Bounds on the magnetization curve of the spin-1 Heisenberg antiferromagnet on the J₁–J₂–J₃ honeycomb lattice, J = (1, 1, 3/4)

Spins 1 sit on the infinite J₁–J₂–J₃ honeycomb lattice. Its 2D cell has two sites (A1, A2), and A2(−1,0) is A2 shifted by (−1,0) cells. Each cell's twelve bonds form three symmetry classes:
class 1, J₁ = 1: A1–A2, A1–A2(−1,0), A1–A2(0,−1) (first neighbours, making a connected net)
class 2, J₂ = 1: A1–A1(1,0), A1–A1(0,1), A1–A1(1,−1), A2–A2(1,0), A2–A2(0,1), A2–A2(1,−1) (second neighbours, making separate nets)
class 3, J₃ = 3/4: A1–A2(1,−1), A1–A2(−1,1), A1–A2(−1,−1) (third neighbours, making separate nets)
H = Σ J Sᵢ·Sⱼ − h Σ Sᶻᵢ counts each bond once, with ħ = 1. Bound the ground-state energy per site e at every h ≥ 0, and the field h* at which all spins become polarized.

Decimal bounds and ranges are rounded outwards (lower ends down, upper ends up). Gaps come from the rounded bounds.

Let c₁, c₂, c₃ be the mean of ⟨S·S⟩ over each class, and m that of ⟨Sᶻ⟩. Then e = (3/2)c₁ + 3c₂ + (9/8)c₃ − hm. A piece with total spin T has Tᶻ ≤ T, so any rising line under its levels, plotted against T, is an operator inequality in Tᶻ. Averaged over the piece's symmetry copies, it holds for these means in any state. S₁, S₂, … are a piece's spins as listed, and a sum of spins shares its letter with its quantum number.

The bond A1–A2 has levels −2, −1, 1 at T = 0, 1, 2, so c₁ ≥ max[−2, 2m − 2, 4m − 3].
The bond A1–A1(1,0) likewise gives c₂ ≥ max[−2, 2m − 2, 4m − 3].
The bond A1–A2(1,−1) likewise gives c₃ ≥ max[−2, 2m − 2, 4m − 3].
(a) On the 6-site simplex {A1, A2, A1(1,0), A2(0,−1), A1(1,−1), A2(1,−1)}, T = S₁+…+S₆ gives (the sum of all pairs' products among S₁, S₂, S₃, S₄, S₅, S₆) = (1/2)T(T+1) − 6. Its lowest level for each T is −6, −5, −3, 0, 4, 9, 15 at T = 0, 1, 2, 3, 4, 5, 6, and Tᶻ averages to 6m. So
  6c₁ + 6c₂ + 3c₃ ≥ max[−6, 6m − 6, 12m − 7, 18m − 9, 24m − 12, 30m − 16, 36m − 21].
(b) On the tetrahedron {A1, A2, A2(−1,0), A2(0,−1)}, K = S₂+S₃+S₄ and T = S₁+K give −S₁·K + S₂·S₃ + S₂·S₄ + S₃·S₄ = −(1/2)T(T+1) + K(K+1) − 2. Its lowest level for each T is 0, −3, −3, −2, 0 at T = 0, 1, 2, 3, 4, and Tᶻ averages to 4m. So
  −3c₁ + 3c₂ ≥ max[−3, 4m − 5, 8m − 8].

Minimizing e under these, with c₁ ≤ 1, c₂ ≤ 1, c₃ ≤ 1 and |m| ≤ 1, gives a broken line:
h | optimal c₁, c₂, c₃ | optimal m | e ≥
0 to 9/4 | 1/2, −1/2, −2 | 0 | −3
9/4 to 9/2 | −1/6, −7/6, 1 | 1/6 | −21/8 − (1/6)h
9/2 to 27/4 | 7/12, −5/12, −4/3 | 1/3 | −15/8 − (1/3)h
27/4 to 10 | 1/4, −3/4, 1 | 1/2 | −3/4 − (1/2)h
10 to 49/4 | 17/36, −11/36, 1 | 2/3 | 11/12 − (2/3)h
49/4 to 53/4 | 7/8, 5/24, 0 | 3/4 | 31/16 − (3/4)h
53/4 to 31/2 | 8/9, 4/9, 1/3 | 5/6 | 73/24 − (5/6)h
above 31/2 | 1, 1, 1 | 1 | 45/8 − h
As e is concave in h, and its slope is at least −1, only the corners need proof, each by a positive combination of the inequalities. For example:
  h = 0: e = (9/8)(2c₁ + 2c₂ + c₃) + (3/4)(−c₁ + c₂) ≥ −9/4 − 3/4 = −3
  h = 10: e = (9/8)(2c₁ + 2c₂ + c₃ − 8m) + (1/4)(−3c₁ + 3c₂ − 4m) ≥ −9/2 − 5/4 = −23/4
  h = 31/2: e = (9/8)(2c₁ + 2c₂ + c₃ − 12m) + (1/4)(−3c₁ + 3c₂ − 8m) ≥ −63/8 − 2 = −79/8

Trial states give upper bounds. In the cone state the spins have azimuth 0° at A1, 0° at A2, advancing by 0° and 180° per cell along the axes, and one polar angle θ. So e ≤ −(13/8) sin²θ + (45/8) cos²θ − h cos θ, which is least at cos θ = (2/29)h, up to 1.
State 1 has all spins up: c₁ = 1, c₂ = 1, c₃ = 1 and m = 1, so e ≤ 45/8 − h.

The pieces are added one at a time below. Gaps are relative to 1.625, the size of the trial energy at h = 0. The last column is what the inequalities allow once e is at most the trial energy, before that is rounded.
h | e ≥ from bonds | with (a) | with (b) | e ≤ | gap | m over its saturated value
0 | −11.250 | −4.500 | −3.000 | −1.625 (cone) | 85% | ≤ 0.38
2.5 | −11.250 | −4.500 | −3.042 | −1.840 (cone) | 74% | ≤ 0.53
5 | −11.250 | −4.709 | −3.542 | −2.487 (cone) | 65% | ≤ 0.66
7.5 | −11.250 | −5.375 | −4.500 | −3.564 (cone) | 58% | 0.10 to 0.78
10 | −11.250 | −6.500 | −5.750 | −5.073 (cone) | 42% | 0.30 to 0.88
12.5 | −11.875 | −7.834 | −7.438 | −7.012 (cone) | 26% | 0.50 to 0.96
15 | −13.125 | −9.625 | −9.459 | −9.375 (state 1) | 5.2% | 0.78 to 1.00

Above h = 31/2 the lower bound equals the polarized state's energy, so h* ≤ 31/2. The cone is lower than that state up to h = 29/2. So 14.500 ≤ h* ≤ 15.500.